Completing the square for a well with an algebraic tail on the half-line

(a) A particle on the half-line x > 0, with ψ(0) = 0, has H = −d²/dx² + V with V = −4/(1 + x²) (ħ²/2m = 1). E₀ is its lowest energy. Bound E₀ from below by factorizing H, and from above by a trial state.
(b) As in (a), with V = −12/(1 + x²).

Bounds are rounded outwards (lower ones down, upper ones up). Gaps, and the percentages by which bounds miss, come from the rounded numbers as printed.

(a) Writing ψ = xf(x) makes f a radial function in 3 dimensions, with ∇²f = f″ + 2f′/x and weight x². Put y = 1/(1 + x²) ∈ (0, 1], so that y′ = −2xy², x² = 1/y − 1 and V = −4y.

For real W(x), integrating ‖f′ + Wf‖² by parts gives H = A†A + U, with A = d/dx + W and U = V + div W − W², where div W = W′ + 2W/x. As A†A ≥ 0, E₀ ≥ inf U, and a number lies under U if the difference can be written with no negative term.

With W = axy, U = (−a² + a − 4)y + (a² + 2a)y², and inf U is largest near a = 1.62. For W = 3xy/2,
  div W = 3y/2 + 3y² and W² = 9y/4 − 9y²/4
  U = 21y²/4 − 19y/4
  U + 13/12 = 13/12 − 19y/4 + 21y²/4 = (21/4)(y − 19/42)² + 1/112 ≥ 0
so E₀ ≥ −13/12 > −1.084.

With W = x(ay + by²), U = (−a² + a − 4)y + (a² − 2ab + 2a − b)y² + (2ab − b² + 4b)y³ + b²y⁴, and inf U is largest near a = 2.10 and b = −1.06. For W = x(17y/8 − y²),
  div W = 17y/8 + 21y²/4 − 4y³ and W² = 289y/64 − 561y²/64 + 21y³/4 − y⁴
  U = −409y/64 + 897y²/64 − 37y³/4 + y⁴
  U + 11/12 = 11/12 − 409y/64 + 897y²/64 − 37y³/4 + y⁴ = (y − 1/3)²[(1 − y)(91/12 − y) + 115/192] + 13/1728 + 31y/1728 ≥ 0
so E₀ ≥ −11/12 > −0.917.

Upper bound. The mean energy of any trial state is at least E₀. The state f = y^a has ⟨yⁿ⁺¹⟩/⟨yⁿ⟩ = (4a + 2n − 3)/(2(2a + n)), and kinetic energy 3a(4a − 3)/(2(2a + 1)). So ⟨H⟩ = 3a(4a − 3)/(2(2a + 1)) − (4a − 3)/a, which has a minimum near a = 1.14, and a = 1 gives E₀ ≤ 1/2 − 1 = −1/2 = −0.5.

A more flexible state does better. Take f = (1 − y/2)φ with φ = y^(5/4), so that f′/φ = x(9y²/4 − 5y/2). Averaging over the normalized φ², ⟨yⁿ⁺¹⟩/⟨yⁿ⟩ = 2(n + 1)/(2n + 5), so ⟨y⟩ = 2/5, ⟨y²⟩ = 8/35, ⟨y³⟩ = 16/105 and ⟨y⁴⟩ = 128/1155. Then
  norm = ⟨1 − y + y²/4⟩ = 1 − 2/5 + 2/35 = 23/35
  kinetic = ⟨25y/4 − 35y²/2 + 261y³/16 − 81y⁴/16⟩ = 5/2 − 4 + 87/35 − 216/385 = 327/770
  potential = ⟨−4y + 4y² − y³⟩ = −8/5 + 32/35 − 16/105 = −88/105
and E₀ ≤ (327/770 − 88/105)/(23/35) = −955/1518 < −0.629.

So −0.917 ≤ E₀ ≤ −0.629, a gap of 42% of the binding energy. Numerically (uncertified) E₀ ≈ −0.6872. On the same scale the lower bounds −1.084 and −0.917 miss it by 58% and 33%, and the upper bounds −0.500 and −0.629 by 27% and 8.5%. In the numerical state, and for the last W, ⟨A†A⟩ makes up 15% of E₀ + 11/12 and ⟨U + 11/12⟩ the other 85%.

(b) Put y = 1/(1 + x²) ∈ (0, 1], so that y′ = −2xy², x² = 1/y − 1 and V = −12y.

With W = axy, U = (−a² + a − 12)y + (a² + 2a)y², and inf U is largest near a = 2.90. For W = 3xy,
  div W = 3y + 6y² and W² = 9y − 9y²
  U = 15y² − 18y
  U + 27/5 = 27/5 − 18y + 15y² = 15(y − 3/5)² ≥ 0
so E₀ ≥ −27/5 = −5.4.

With W = x(ay + by²), U = (−a² + a − 12)y + (a² − 2ab + 2a − b)y² + (2ab − b² + 4b)y³ + b²y⁴, and inf U is largest near a = 4.12 and b = −1.76. For W = x(21y/5 − 9y²/5),
  div W = 21y/5 + 51y²/5 − 36y³/5 and W² = 441y/25 − 819y²/25 + 459y³/25 − 81y⁴/25
  U = −636y/25 + 1074y²/25 − 639y³/25 + 81y⁴/25
  U + 199/40 = (y − 1/2)²[(1 − y)(477/25 − 81y/25) + 33/50] + (9/100)(y − 2/3)² ≥ 0
so E₀ ≥ −199/40 = −4.975.

Upper bound. The state f = y^a has ⟨yⁿ⁺¹⟩/⟨yⁿ⟩ = (4a + 2n − 3)/(2(2a + n)), and kinetic energy 3a(4a − 3)/(2(2a + 1)). So ⟨H⟩ = 3a(4a − 3)/(2(2a + 1)) − 3(4a − 3)/a, which has a minimum near a = 1.84, and a = 2 gives E₀ ≤ 3 − 15/2 = −9/2 = −4.5.

A more flexible state does better. Take f = (1 − 2y/3)φ with φ = y^(5/2), so that f′/φ = x(14y²/3 − 5y). Averaging over the normalized φ², ⟨yⁿ⁺¹⟩/⟨yⁿ⟩ = (2n + 7)/(2(n + 5)), so ⟨y⟩ = 7/10, ⟨y²⟩ = 21/40, ⟨y³⟩ = 33/80 and ⟨y⁴⟩ = 429/1280. Then
  norm = ⟨1 − 4y/3 + 4y²/9⟩ = 1 − 14/15 + 7/30 = 3/10
  kinetic = ⟨25y − 215y²/3 + 616y³/9 − 196y⁴/9⟩ = 35/2 − 301/8 + 847/30 − 7007/960 = 259/320
  potential = ⟨−12y + 16y² − 16y³/3⟩ = −42/5 + 42/5 − 11/5 = −11/5
and E₀ ≤ (259/320 − 11/5)/(3/10) = −445/96 < −4.635.

So −4.975 ≤ E₀ ≤ −4.635, a gap of 7.3% of the binding energy. Numerically (uncertified) E₀ ≈ −4.6780. On the same scale the lower bounds −5.400 and −4.975 miss it by 15% and 6.3%, and the upper bounds −4.500 and −4.635 by 3.8% and 0.92%. In the numerical state, and for the last W, ⟨A†A⟩ makes up 11% of E₀ + 199/40 and ⟨U + 199/40⟩ the other 89%.